Casimir bounds for Cr₁₅ as a centred cube with capped faces and no cube edges

All 15 sites are Cr³⁺ (s = 3/2). H = Σ J Sᵢ·Sⱼ over 32 bonds (model values, cm⁻¹):
J = 16 on 1–9, 1–11, 1–13, 2–10, 2–11, 2–13, 3–9, 3–12, 3–13, 4–10, 4–12, 4–13, 5–9, 5–11, 5–14, 6–10, 6–11, 6–14, 7–9, 7–12, 7–14, 8–10, 8–12, 8–14
J = 10 on 1–15, 2–15, 3–15, 4–15, 5–15, 6–15, 7–15, 8–15
Bound E₀, the lowest of its 1.1×10⁹ energies, by splitting H into solvable pieces.

Bounds, including those in the coupled state's steps, are rounded outwards (lower ones down, upper ones up). Gaps, the slack and its shares come from the printed numbers.

If H is a sum of pieces, E₀ is at least the sum of their lowest eigenvalues. S(A) sums the spins on the sites A, so S(A)² = Σ s(s+1) + 2Σ Sᵢ·Sⱼ. Two such spins of sizes a and b, coupled to c (written a ⊗ b → c), have S(A)·S(B) = [c(c+1) − a(a+1) − b(b+1)]/2. Images are under the 48 symmetries generated by (3 5)(4 6)(11 13)(12 14), (2 3)(6 7)(9 11)(10 12) and (1 2)(3 4)(5 6)(7 8)(9 10).

Minimizing each bond, E₀ ≥ −24×16×(3/2)×(3/2 + 1) − 8×10×(3/2)×(3/2 + 1) = −1740. That would need S₁₅·S(1…8) = −8×3.75 = −30, below its minimum −19.5.

A star is a site with some of its neighbours. A linear program shares the couplings among stars:
  10 S₁₅·S(1…8) ≥ −10×(3/2)×(12 + 1) = −195
  16 S₉·S(1,3,5,7) ≥ −16×(3/2)×(6 + 1) = −168 [6 images]
So E₀ ≥ −195 − 6×168 = −1203. Bicliques such as S(9,15)·S(1,3,5,7) gain nothing.

Any state's mean energy bounds E₀ from above. A collinear state with 9…15 down satisfies every bond and gives −24×36 − 8×22.5 = −1044. In a coupled state Sᵢ acts as gᵢS(A) (projection theorem), with g = 1 at first. Joining A to B adds the energy K times the product S(A)·S(B), where K = Σ J gᵢgⱼ over the bonds between them:
  Align S(2,4) to 3: g = 1/2.
  Align S(5,6,7,8) to 6: g = 1/4.
  Align S(9,13,15) to 9/2: g = 1/3.
  S(5,6,7,8) with S₁₄, 6 ⊗ 3/2 → 9/2: product (24.75 − 42 − 3.75)/2 = −10.5, K = 4×16×(1/4) = 16, energy −168; g scales by (42 − 10.5)/24.75 = 14/11 and −3/11.
  S(2,4) with S(5,6,7,8,14), 3 ⊗ 9/2 → 15/2: product (63.75 − 12 − 24.75)/2 = 13.5, K = 0, energy 0; g scales by (12 + 13.5)/63.75 = 2/5 and 3/5.
  S(2,4…8,14) with S₁₀, 15/2 ⊗ 3/2 → 6: product (42 − 63.75 − 3.75)/2 = −12.75, K = 2×16×(1/5) + 2×16×(21/110) = 688/55, energy −8772/55; g scales by (63.75 − 12.75)/42 = 17/14 and −3/14.
  S₁ with S(2,4…8,10,14), 3/2 ⊗ 6 → 15/2: product (63.75 − 3.75 − 42)/2 = 9, K = 0, energy 0; g scales by (3.75 + 9)/63.75 = 1/5 and 4/5.
  S(1,2,4…8,10,14) with S₁₁, 15/2 ⊗ 3/2 → 6: product (42 − 63.75 − 3.75)/2 = −12.75, K = 16×(1/5) + 16×(34/175) + 2×16×(51/275) > 12.2431, energy < −156.09; g scales by (63.75 − 12.75)/42 = 17/14 and −3/14.
  S(1,2,4…8,10,11,14) with S₃, 6 ⊗ 3/2 → 15/2: product (63.75 − 42 − 3.75)/2 = 9, K = 0, energy 0; g scales by (42 + 9)/63.75 = 4/5 and 1/5.
  S(1…8,10,11,14) with S₁₂, 15/2 ⊗ 3/2 → 6: product (42 − 63.75 − 3.75)/2 = −12.75, K = 16×(1/5) + 16×(1156/6125) + 2×16×(1734/9625) > 11.9847, energy < −152.80; g scales by (63.75 − 12.75)/42 = 17/14 and −3/14.
  S(1…8,10,11,12,14) with S(9,13,15), 6 ⊗ 9/2 → 3/2: product (3.75 − 42 − 24.75)/2 = −31.5, K > 15.9255, energy < −501.65.
So E₀ ≤ −168 − 8772/55 − 156.09 − 152.80 − 501.65 < −1138.0, with S = 3/2.

method | certified E₀ | relative gap to −1173.7
32 bonds | ≥ −1740.0 | 48%
+ 401 stars | ≥ −1203.0 | 2.5%
+ 90 bicliques | ≥ −1203.0 | 2.5%
+ mixtures of S(A)², S(B)², S(A)·S(B) on pairs, ≤ 6 connected sites, stars or bicliques (<0.1 s) | ≥ −1203.0 | 2.5%
SDP, ⟨O†O⟩ ≥ 0 for O linear in the spins (9 moments, <0.1 s) | ≥ −1740.1 | 48%
SDP, O quadratic (201 moments, 0.2 s) | ≥ −1175.8 | 0.18%
collinear | ≤ −1044.0 | 11%
coupled | ≤ −1138.0 | 3.0%
matrix-product state (80 multiplets kept, S = 3/2, 3 s) | ≤ −1173.7 | 0

Uncertified ⟨Sᵢ·Sⱼ⟩, averaged over images, in the matrix-product state (coupled state in brackets): −2.56 (−2.47) on 1–9, −2.39 (−2.38) on 1–15. The last split's slack, −1173.7 + 1203 = 29.3, divides among its pieces by how far their means in that state (from unrounded correlations) exceed their minima:
piece | mean | minimum | share with images
16 S₉·S(1,3,5,7) | −163.77 | −168 | 87%
10 S₁₅·S(1…8) | −191.1 | −195 | 13%